Bound states of a waveguide link with two leads

· · A · · · ·
· · B · · · ·
· C D · · · ↑
· · E F G H I
J K L · · M ·
· N · · · O →

A to O are unit squares. Each arrow continues its row or column to infinity. With hard walls, bound the eigenvalues λₙ of −∇² below the continuum.

Bounds are rounded outwards (lower ones down, upper ones up). Gaps and binding energies come from the printed numbers.

The leads are 1 wide, so the continuum's edge is π² = 9.869604. Cutting off the leads and separating these pieces, with Neumann conditions on all sides that aren't entirely wall, can only lower any level that lies below the edge:

piece | size | hard on | levels/π²
AB | 1×2 | left, right, top | too high: 1 + (1/4)² = 17/16
CD | 2×1 | left, right | (1/2)² + 0 = 1/4; too high: 1 + 0 = 1
E | 1×1 | left | (1/2)² + 0 = 1/4; too high: (1/2)² + 1 = 5/4
FG | 2×1 | bottom, top | too high: 0 + 1 = 1
H | 1×1 | top | 0 + (1/2)² = 1/4; too high: 1 + (1/2)² = 5/4
I, L | 1×1 | right, bottom | (1/2)² + (1/2)² = 1/2; too high: (1/2)² + (3/2)² = 5/2
J | 1×1 | left, bottom, top | too high: (1/2)² + 1 = 5/4
KN | 1×2 | bottom, top | 0 + (1/2)² = 1/4; too high: 0 + 1 = 1
M | 1×1 | left, right | too high: 1 + 0 = 1
O | 1×1 | left, bottom | (1/2)² + (1/2)² = 1/2; too high: (1/2)² + (3/2)² = 5/2

With seven values below 1, at most seven levels lie there. Hard walls around ABDEL give 26/25, too high to show binding.

Cut each lead off. A hard wall at the cut raises the levels. A Robin wall with the coefficient κ = √(t − ε), where t is that lead's threshold, can only lower any level that lies below the energy ε. With ε at the edge, finite elements (Lehmann–Goerisch from below, Ritz from above) bracket the count:

lead kept, in widths | Robin levels ≥ | hard levels ≤ | count | time
0 | 7.028, 7.110, 7.949, 8.346, 9.283, 10.14 | 7.036, 7.948, 8.008, 9.301, 11.40 | 4 to 5 | 0.5 s
1/2 | 7.034, 7.536, 7.949, 9.020, 9.288, 10.11 | 7.036, 7.701, 7.951, 9.296, 10.11 | 4 to 5 | 0.6 s
3/2 | 7.034, 7.612, 7.950, 9.254, 9.293, 10.01 | 7.036, 7.622, 7.951, 9.293, 9.444, 10.48 | 5 | 0.8 s

Putting ε at each level gives the lower bounds below, and trial tails that decay at the rate κ give the upper ones. Binding is the edge minus the upper bound.

n | κ | lower | upper | binding/edge | gap/binding
1 | 1.683 | 7.03500 | 7.03517 | 28.7% | 0.0060%
2 | 1.5 | 7.61720 | 7.61742 | 22.8% | 0.0098%
3 | 1.385 | 7.95030 | 7.95059 | 19.4% | 0.015%
4 | 0.7613 | 9.28936 | 9.28977 | 5.87% | 0.071%
5 | 0.7309 | 9.33480 | 9.33517 | 5.41% | 0.069%

So exactly five levels lie below the edge. The maps give the trial probabilities in percent (uncertified), with the sign of ψ, or ± where both signs matter.

n = 1, with under 1% in the leads:
 ·  · <1  ·  ·  ·  ·
 ·  ·  2  ·  ·  ·  ·
 ·  4 23  ·  ·  ·  ·
 ·  · 37  7 <1 <1 <1
 1 10 14  ·  · <1  ·
 ·  2  ·  ·  · <1  ·

n = 2, with 4% in the leads:
  ·   ·  <1   ·   ·   ·   ·
  ·   ·  <1   ·   ·   ·   ·
  ·  <1  <1   ·   ·   ·   ·
  ·   ·  <1  <1  +8 +53 +19
 <1  <1  <1   ·   · +14   ·
  ·  <1   ·   ·   ·  +2   ·

n = 3, with under 1% in the leads:
  ·   ·  <1   ·   ·   ·   ·
  ·   ·  −3   ·   ·   ·   ·
  ·  −4 −20   ·   ·   ·   ·
  ·   ·  −4  −1  <1  <1  <1
 +5 +43 +11   ·   ·  <1   ·
  ·  +9   ·   ·   ·  <1   ·

n = 4, with 2% in the leads:
  ·   ·  +1   ·   ·   ·   ·
  ·   · +11   ·   ·   ·   ·
  ·  +7 +22   ·   ·   ·   ·
  ·   · −20 −11  −2  <1  <1
 +2 +10  −5   ·   ·  +1   ·
  ·  +3   ·   ·   ·  +3   ·

n = 5, with 35% in the leads:
  ·   ·  <1   ·   ·   ·   ·
  ·   ·  −1   ·   ·   ·   ·
  ·  <1  −1   ·   ·   ·   ·
  ·   ·  +1  +1  <1  −2  −5
 <1  −1  <1   ·   · +12   ·
  ·  <1   ·   ·   · +41   ·